N-representability conditions beyond T1 and T2: H₆⁻ on a cubic lattice with spacing 1.45 Å

H₆⁻, on the sites (0,2,1), (1,0,1), (1,1,0), (1,1,1), (1,2,0), (1,2,1) of a cubic lattice with spacing 1.45 Å. We keep all 7 electrons, in 6 atom-centred combinations of ROHF/cc-pVDZ orbitals of the doublet. They are 1 = s(H1), 2 = s(H2), 3 = s(H3), 4 = s(H4), 5 = s(H5), 6 = s(H6).

H = Σ h_pq E_pq + ½ Σ (pq|rs)(E_pq E_rs − δ_qr E_ps), where E_pq = a_p†a_q + b_p†b_q, and a and b annihilate up and down electrons. Our bounds are for this finite model, defined by these rounded integrals, with h_pq = h_qp, (pq|rs) = (qp|rs) = (rs|pq) and all others zero. Repulsion integrals under 2 were replaced by their mean field. All energies are in millihartree.
h11 = −1653, h22 = −1559, h33 = −1823, h44 = −1972, h55 = −1789, h66 = −1868, h12 = 3, h13 = −1, h14 = −33, h15 = −30, h16 = −132, h23 = −22, h24 = −102, h25 = 1, h26 = 17, h34 = −141, h35 = −112, h36 = −36, h45 = −19, h46 = −116, h56 = −131
(11|11) = 576, (11|22) = 159, (11|33) = 200, (11|44) = 243, (11|55) = 239, (11|66) = 308, (22|22) = 631, (22|33) = 247, (22|44) = 338, (22|55) = 161, (22|66) = 181, (33|33) = 648, (33|44) = 325, (33|55) = 335, (33|66) = 242, (44|44) = 729, (44|55) = 244, (44|66) = 339, (55|55) = 681, (55|66) = 324, (66|66) = 644
(14|14) = 2, (15|15) = 2, (16|16) = 8, (23|23) = 2, (24|24) = 8, (34|34) = 6, (35|35) = 9, (36|36) = 3, (46|46) = 8, (56|56) = 7
(11|12) = −2, (11|14) = 6, (11|15) = 5, (11|16) = 14, (11|24) = −3, (11|34) = 2, (11|36) = 4, (11|45) = 2, (11|56) = 2, (22|12) = −6, (22|14) = 2, (22|23) = −5, (22|24) = −7, (22|25) = 10, (22|26) = 13, (22|34) = 8, (22|35) = −5, (22|45) = −2, (22|46) = −11, (22|56) = 2, (33|13) = −6, (33|14) = 2, (33|15) = 2, (33|23) = −6, (33|26) = −3, (33|34) = 10, (33|35) = −12, (33|36) = 22, (33|45) = 5, (33|46) = −2, (44|12) = −2, (44|13) = −2, (44|14) = 4, (44|16) = 5, (44|24) = −15, (44|34) = 7, (44|35) = −2, (44|36) = 10, (44|45) = 9, (44|46) = −14, (44|56) = 2, (55|16) = 5, (55|23) = −7, (55|24) = −4, (55|25) = 10, (55|34) = 3, (55|35) = −15, (55|36) = 12, (55|45) = 10, (55|56) = 2, (66|13) = −2, (66|14) = 2, (66|16) = 15, (66|24) = −11, (66|26) = 10, (66|35) = −4, (66|36) = 20, (66|45) = 8, (66|46) = −10

We want a narrow window on the energy E of the lowest doublet. What should we reach for if even the three-index conditions T1 and T2 aren't enough? The variational 2-RDM (two-electron reduced density matrix) lower bound, or bootstrap, is a semidefinite program. Its unknowns are the one- and two-body moments (expectation values), and it minimizes ⟨H⟩ under conditions that the true state meets. The moments that it finds, the minimizer, need not be those of any state. They can be taken real, and averaged over spin rotations. For an open shell, averaging over rotations makes the program smaller but the bound weaker. We start with the sum rules ⟨N⟩ = 7, ⟨E_pq N⟩ = 7⟨E_pq⟩ and ⟨S²⟩ = ¾, and with ⟨O†O⟩ ≥ 0 for every O that removes two electrons (the P condition), adds two (Q) or moves one (G). Once we have added the three-index conditions, we set a target for the gap. At each step we try several further conditions, and keep the cheapest that meets the target, or else the cheapest that gains at least half as much as the best.

For orbital 1, say, S1 is its spin, and s1 projects on single occupation. A configuration lists the number of electrons in each orbital. The upper bound comes from a trial state, here the lowest doublet eigenvector, at −7295.153. Its main configurations, with their weights rounded down, are 111112 16.0%, 211111 8.9%, 121111 8.4%, 121012 7.4%, 112111 6.9%, 111121 5.8%. Numbers are computed in floating point unless they are called proved. Proved bounds are rounded outwards. Unproved energies and gains can be off by 1 in their last digit, as we round them so that they add up. Working uses the printed numbers, an expectation value given without working uses the unrounded moments, and a 0 may be a small number rounded.

P, Q and G give −7311.384, which leaves a gap of 16.231. We show a few of the moments, rounded, in units of 10⁻³. We mostly pick ones that differ a lot from the trial state's.
moment | meaning | trial state | minimizer
s6 | s(H6) singly occupied | 534 | 601
S1·S3 | spin correlation of s(H1) and s(H3) | −2 | −41
S1·S4 | spin correlation of s(H1) and s(H4) | 30 | 50
S1·S5 | spin correlation of s(H1) and s(H5) | 8 | 43
S1·S6 | spin correlation of s(H1) and s(H6) | −42 | −83
E43 | an electron from s(H3) to s(H4) | 149 | 180
E61 | an electron from s(H1) to s(H6) | 415 | 432
Against the trial state, the minimizer changes the terms of H that move no electrons by −30.97. Among the others, it saves most on moving an electron from s(H3) to s(H4) (−7.05), then an electron from s(H1) to s(H6) (−3.56).

Erdahl's T1 condition is ⟨O†O + OO†⟩ ≥ 0 for any sum O of products of three annihilators. The three-body terms cancel. T2 is like T1, but for products of a creator followed by two annihilators. The negative eigenvalues of the whole T1 matrix, over spin orbitals, add up to −418 in those units, with most weight on products of the orbitals 356 (5%), 146 (4%), 456 (4%) and 246 (4%). Those of T2 add up to −2076, led by 6†24 (2%), 2†24 (2%), 4†24 (2%) and 2†46 (2%).

T2′ extends T2 by letting each of its two squares add its own single annihilators, on any of the same orbitals, to O.
Adding all of T1, which costs 2695, leaves 5.774. Adding all of T2′ as well, which costs 30201, leaves 0.580.

Step 1. Together they give −7295.733, which leaves a gap of 0.580. We set a target of 0.05. The unit is now 10⁻⁴.
moment | meaning | trial state | minimizer
S1·S2 | spin correlation of s(H1) and s(H2) | −12 | −34
S1·S3 | spin correlation of s(H1) and s(H3) | −25 | −72
S1·S5 | spin correlation of s(H1) and s(H5) | 76 | 114
E43 | an electron from s(H3) to s(H4) | 1486 | 1506
E61 | an electron from s(H1) to s(H6) | 4150 | 4174
Against the trial state, the minimizer changes the terms of H that move no electrons by −1.66. Among the others, it saves most on moving an electron from s(H1) to s(H6) (−0.51), then an electron from s(H3) to s(H4) (−0.43).

We can ask that a few orbitals have a positive reduced density matrix, with only the electron numbers and spins that the other orbitals can complete. Its higher moments are new unknowns, shared with any other condition on those orbitals. Three-positivity is ⟨O†O⟩ ≥ 0 for every O with terms of degree one and three, with the three-body moments as new unknowns.
A condition's cost is its number of Lagrange multipliers: one for an equation or inequality, and r(r + 1)/2 for each spin block with r rows, which makes 2034 for P, Q and G. Its least eigenvalue is that of its matrix at the current minimizer, in the moments' units, with a row for each distinct product of operators. Its gain is the rise in the bound when we add it and solve again. A density matrix has a row for each allowed state. Higher moments are chosen to make the least eigenvalue as large as possible, even where kept conditions share them.
To search for good orbitals for a type and size of condition, we find its least eigenvalue on up to 20 sets, and try those where it is lowest.
condition | cost | least eigenvalue | gain
density matrix of {1,5,6} | 104 | −0.01 | 0.001
density matrix of {1,3,5,6} | 846 | −0.06 | 0.041
density matrix of {2,3,4,5} | 846 | −0.08 | 0.049
density matrix of {3,4,5,6} | 846 | −0.06 | 0.031
density matrices of all triples | 2080 | −0.01 | 0.001
three-positivity on {2,3,4,5} | 5732 | −0.17 | 0.003
three-positivity on {1,3,4,5,6} | 21330 | −2.2 | 0.182
three-positivity on {2,3,4,5,6} | 21330 | −2.8 | 0.243
We keep three-positivity on {2,3,4,5,6}, and the gap falls to 0.337.

Step 2.
moment | meaning | trial state | minimizer
S1·S2 | spin correlation of s(H1) and s(H2) | −12 | −38
S1·S3 | spin correlation of s(H1) and s(H3) | −25 | −60
S1·S5 | spin correlation of s(H1) and s(H5) | 76 | 106
E43 | an electron from s(H3) to s(H4) | 1486 | 1497
E61 | an electron from s(H1) to s(H6) | 4150 | 4164

The Brillouin conditions are ⟨[H, E_pq]⟩ = 0, which holds in any eigenstate.
condition | cost | least eigenvalue | gain
Brillouin conditions | 15 | – | 0.001
density matrix of {1,5,6} | 104 | 0 | 0.000
density matrix of {1,2,5,6} | 846 | 0 | 0.016
density matrix of {1,3,5,6} | 846 | −0.01 | 0.017
density matrix of {1,4,5,6} | 846 | −0.04 | 0.050
three-positivity on {1,4,5,6} | 5732 | −0.04 | 0.000
three-positivity on {1,2,4,5,6} | 21330 | −0.74 | 0.060
three-positivity on {1,3,4,5,6} | 21330 | −0.91 | 0.075
We keep the density matrix of {1,4,5,6}, and the gap falls to 0.287.

Step 3.
moment | meaning | trial state | minimizer
S1·S2 | spin correlation of s(H1) and s(H2) | −12 | −34
S1·S3 | spin correlation of s(H1) and s(H3) | −25 | −57
S1·S5 | spin correlation of s(H1) and s(H5) | 76 | 102
E43 | an electron from s(H3) to s(H4) | 1486 | 1496
E61 | an electron from s(H1) to s(H6) | 4150 | 4163

condition | cost | least eigenvalue | gain
density matrix of {2,3,4} | 104 | 0.04 | 0.000
density matrix of {1,3,5,6} | 846 | −0.01 | 0.021
density matrix of {2,3,4,5} | 846 | 0 | 0.038
density matrix of {2,3,4,6} | 846 | 0 | 0.043
three-positivity on {1,3,5,6} | 5732 | 0.07 | 0.000
three-positivity on {1,2,3,4,6} | 21330 | −0.43 | 0.037
three-positivity on {1,3,4,5,6} | 21330 | −0.85 | 0.068
We keep the density matrix of {2,3,4,6}, and the gap falls to 0.244.

We stop here, as the program now has too many unknowns.

These three additions cost 23022, and fall short of the target. Leaving out each addition in turn would lose 0.285, 0.051 and 0.043. With our additions but without T2′, the gap would be 1.865. For the member of the multiplet with Sz = S, which S₊ annihilates, instead of the average over rotations, P, Q, G, T1 and T2′ alone would leave 0.143.

For the conditions that we kept, the Lagrange multipliers write H as a constant plus terms with nonnegative expectation values (a sum-of-squares certificate, too long to print). Rounding them and the trial state, checking in exact arithmetic and rounding the result outwards proves −7295.398 ≤ E ≤ −7295.153.
Evaluating the certificate in the trial state shows where the remaining gap is, rounded so as to add up: 0.005 in Q, 0.010 in all of T1, 0.119 in all of T2′, 0.085 in three-positivity on {2,3,4,5,6}, 0.016 in the density matrix of {1,4,5,6} and 0.009 in the density matrix of {2,3,4,6}. The other conditions have under 0.001 each.